Weighted Anderson clusters for the spin-(1, ½, 1) Heisenberg period-three chain

Each cell n ∈ ℤ has spins aₙ, bₙ and cₙ of lengths 1, ½ and 1 (ħ = 1), and

H = Σₙ [aₙ·bₙ + 2 bₙ·cₙ + 0.5 cₙ·aₙ₊₁].

Bound the ground-state energy per cell, e, by sharing each coupling among its copies in a finite cluster, equally and then optimally.

Gaps and percentage ranges come from the printed, rounded bounds, and the ranges are rounded outwards (lower ends down, upper ends up).

If the translates of K add up to H, then e is at least K's lowest level. All bounds are verified and rounded outwards. On the consecutive sites a₁, b₁, c₁, a₂ (written a₁…a₂), equal shares give

K = a₁·b₁ + 2 b₁·c₁ + (1/2) c₁·a₂.

For total spin ½, with a₁ + b₁ and a₁ + b₁ + c₁ of lengths (½, ½), (3/2, ½), (½, 3/2) or (3/2, 3/2), the matrix is [[−1, 2√2/3, √2/6, 0], [2√2/3, −5/6, 0, √5/6], [√2/6, 0, −13/6, 2√5/3], [0, √5/6, 2√5/3, −1/2]]. The sectors of K begin at −3.1034 for total spin ½ (4 multiplets), −2.827 for 3/2 (5), −1.976 for 5/2 (3) and 2 for 7/2 (1). The lowest is a root of 4λ⁴ + 18λ³ + 14λ² − 11λ − 2. So e ≥ −3.104.

On a₁…b₂, equal shares give

K = (1/2) (a₁·b₁ + a₂·b₂ + c₁·a₂) + 2 b₁·c₁.

The sectors of K begin at −2.715 for total spin 0 (4 multiplets), −3.2553 for 1 (9), −2.686 for 2 (8), −1.556 for 3 (4) and 2 for 4 (1). So e ≥ −3.256.

The lowest multiplet has ⟨a₁·b₁⟩ = −0.29 and ⟨a₂·b₂⟩ = −0.98. To first order, moving part of a positive coupling to a copy with a higher mean raises the level. Optimizing and rounding gives

K = 0.9 a₁·b₁ + 0.1 a₂·b₂ + 2 b₁·c₁ + 0.5 c₁·a₂.

The sectors of K begin at −3.004 for total spin 0, −3.080 for 1, −2.768 for 2, −1.884 for 3 and 2 for 4. So e ≥ −3.080.

Matrix-product states of bond dimension χ give e ≤ −2.948 (χ = 2), −2.994 (χ = 4), −3.00599 (χ = 8) and −3.008 (χ = 16 to 48). For 9 of the 19 clusters tried, picked by their results, the table has the lower bound with equal shares, that level's total spin, and the bound with optimized shares. A gap is the distance to −3.008 as a fraction of |e| ≈ 3.008.

cluster | spins | states | equal shares | total spin | gap | optimized | gap | time
a₁…a₂ | 4 | 54 | −3.104 | ½ | 3.2% | −3.104 | 3.2% | 0.01 s
a₁…b₂ | 5 | 108 | −3.256 | 1 | 8.2% | −3.080 | 2.4% | 0.01 s
a₁…c₂ | 6 | 324 | −3.103 | 0 | 3.2% | −3.080 | 2.4% | 0.03 s
b₁…b₃ | 7 | 648 | −3.302 | ½ | 9.8% | −3.064 | 1.9% | 0.05 s
a₁…a₃ | 7 | 972 | −3.042 | 1 | 1.1% | −3.036 | 0.93% | 0.04 s
c₁…c₃ | 7 | 972 | −3.105 | 1 | 3.2% | −3.052 | 1.5% | 0.04 s
c₁…a₄ | 8 | 2916 | −3.091 | 0 | 2.8% | −3.036 | 0.93% | 0.1 s
a₁…c₃ | 9 | 5832 | −3.041 | 3/2 | 1.1% | −3.028 | 0.66% | 0.2 s
a₁…a₄ | 10 | 17496 | −3.040 | ½ | 1.1% | −3.026 | 0.60% | 0.7 s

So −3.026 ≤ e ≤ −3.008. The lower bound comes from the row a₁…a₄, whose shares are listed below. Optimized, a₁…a₃ already beats the −3.040 of ten spins with equal shares. The cluster b₁…b₃, which cuts a₁·b₁ on the left and b₃·c₃ on the right, leaves an optimized gap of 0.056, which is 2.0 times the 0.028 of a₁…a₃, which cuts c₀·a₁ on the left and a₃·b₃ on the right. On a₁…a₃ optimizing gains 0.006. With the rest kept equal, reweighting aₙ·bₙ alone recovers 9% of the unrounded gain; bₙ·cₙ alone, 0.7%; cₙ·aₙ₊₁ alone, 37% (separate gains need not add up).

On a₁…a₄, the rounded shares below, listed from left to right, prove e ≥ −3.026. At the optimum, some state of the lowest level gives all copies of a term one mean. The means are uncertified.

term | copies' means at equal shares | new shares | common mean at the optimum | trial state
aₙ·bₙ | −0.58, −0.47, −0.54 | 0.22, 0.52, 0.26 | −0.514 | −0.502
bₙ·cₙ | −0.87, −0.90, −0.87 | 0.56, 1.02, 0.42 | −0.885 | −0.888
cₙ·aₙ₊₁ | −1.50, −1.42, −1.59 | 0.21, 0.25, 0.04 | −1.485 | −1.462

The classical energy is −2, so fluctuations deepen it by 50.4 to 51.3%. Linear spin-wave theory gives −2.9183, above [−3.026, −3.008].

With coupling J on cₙ·aₙ₊₁, the cluster a₁…b₂ has these rounded best shares. The upper bounds use χ ≤ 16.

J | equal-share bound | shares of aₙ·bₙ | e ≥ | e ≤
0.25 | −2.918 | 1, 0 | −2.714 | −2.653
0.75 | −3.610 | 0.8, 0.2 | −3.474 | −3.381
1 | −3.976 | 0.75, 0.25 | −3.874 | −3.766
1.5 | −4.741 | 0.75, 0.25 | −4.692 | −4.564